Random springs in a harmonic body-centred tetragonal lattice: the zero-point energy

Atoms of mass 1 on the infinite body-centred tetragonal lattice (square layers, each site above the centre of a square) have one displacement x each. A site has 4 in-plane bonds and 8 interlayer bonds. A bond costs ½K(x_i − x_j)², with K = 1 (in-plane) and 3 (interlayer). Independently, with probability 1/3, each in-plane bond has its stiffness multiplied by 3.
Bound the quantum ground-state energy per atom, e, with ħ = 1.

Bounds and ranges, including those in percent, are rounded outwards (lower ends down, upper ends up). Gaps and other percentages come from the printed bounds.

Let ξ = 1 or 3 be the factor on an in-plane bond's stiffness, so that ξ_k = ⟨ξᵏ⟩ = 5/3, 11/3, 29/3, 83/3. With D the force-constant matrix in mass-weighted coordinates, e = ½ tr √D per atom. This is 2.60307 to 2.60313 if every ξ = 1, and 2.95592 to 2.95597 if every ξ = 3. It is jointly concave in the ξ's and, as a trace norm, jointly convex in their square roots. By Jensen's inequality, the uniform crystal with ξ = 5/3 gives e ≤ 2.7268, and that with ξ = 1.547 ≤ ⟨√ξ⟩² gives e ≥ 2.7050. Raising one ξ lowers D^(−1/2), and with it the slope of e in any other, so e is also concave in the probability. Two pure domains thus give e ≥ 2/3 × 2.60307 + 1/3 × 2.95592 ≥ 2.7206.

At most μ₀ = 1 mode per atom can have ω > 0. The moments μ_k = tr Dᵏ per atom are sums over closed walks on the springs. Staying on one has the weight K(1/m_i + 1/m_j), and stepping to another at the same atom ±K/m. Using one in-plane bond j times brings a factor ξ_j:
μ₁ = 24 + 4ξ₁ = 92/3
μ₂ = 648 + 192ξ₁ + 8ξ₂ + 12ξ₁² = 3092/3
μ₃ = 19008 + 7344ξ₁ + 576ξ₂ + 864ξ₁² + 16ξ₃ + 72ξ₁ξ₂ + 24ξ₁³ = 328192/9
μ₄ = 598104 + 262656ξ₁ + 28800ξ₂ + 42912ξ₁² + 1536ξ₃ + 6912ξ₁ξ₂ + 2304ξ₁³ + 32ξ₄ + 192ξ₁ξ₃ + 108ξ₂² + 312ξ₁²ξ₂ + 32ξ₁⁴ = 108319196/81

Now 2e sums ω over the modes, and μ_k sums ω²ᵏ. By Hölder's inequality, e ≤ ½√(μ₀μ₁) ≤ 2.7689 and e ≥ ½√(μ₁³/μ₂) ≥ 2.6449. Polynomials that are nonnegative for ω ≥ 0 and have no odd power beyond ω, summed over the modes, do better:
(ω − 4)²(ω − 6)²(ω² + 20ω + 124) = ω⁶ − 128ω⁴ + 9328ω² − 48000ω + 71424 ≥ 0, so 96000e ≤ 71424μ₀ + 9328μ₁ − 128μ₂ + μ₃, or e ≤ 2.7295.
ω(ω − 5)²(ω − 6)²(151ω³ + 3322ω² + 26431ω + 79860) = 151ω⁸ − 19322ω⁶ + 970471ω⁴ − 28919700ω² + 71874000ω ≥ 0, so 143748000e ≥ 28919700μ₁ − 970471μ₂ + 19322μ₃ − 151μ₄, or e ≥ 2.7082.

Such polynomials with n double roots need the moments up to μ_2n, and the best roots are Gauss nodes. The moments are exact, from an expansion in the fluctuations of ξ with the listed number of terms.
n | μ_2n/μ_(2n−1) | terms | e ≥ | e ≤ | gap/upper bound | seconds from n − 1 to n
2 | 36.7 | 217 | 2.7095 | 2.7294 | 0.73% | 0.006
3 | 38.6 | 2205 | 2.7197 | 2.7255 | 0.21% | 0.02
4 | 40.0 | 22000 | 2.72234 | 2.72462 | 0.084% | 0.1
5 | 41.0 | 216920 | 2.72328 | 2.72436 | 0.040% | 2
6 | 41.9 | 2100650 | 2.72368 | 2.72426 | 0.021% | 21
In all, 2.72368 ≤ e ≤ 2.72426.

The random mixture lies 0.10% to 0.14% above two pure domains. At other probabilities, with n = 5:
probability | μ₁ | μ₂ | e ≥ | e ≤ | excess over domains
0.1 | 28.8 | 910.08 | 2.63887 | 2.64003 | 0.01% to 0.07%
0.25 | 30 | 987 | 2.69333 | 2.69444 | 0.07% to 0.12%
0.5 | 32 | 1120 | 2.78253 | 2.78355 | 0.10% to 0.15%
0.75 | 34 | 1259 | 2.86982 | 2.87077 | 0.07% to 0.11%
0.9 | 35.2 | 1345.28 | 2.92130 | 2.92221 | 0.02% to 0.06%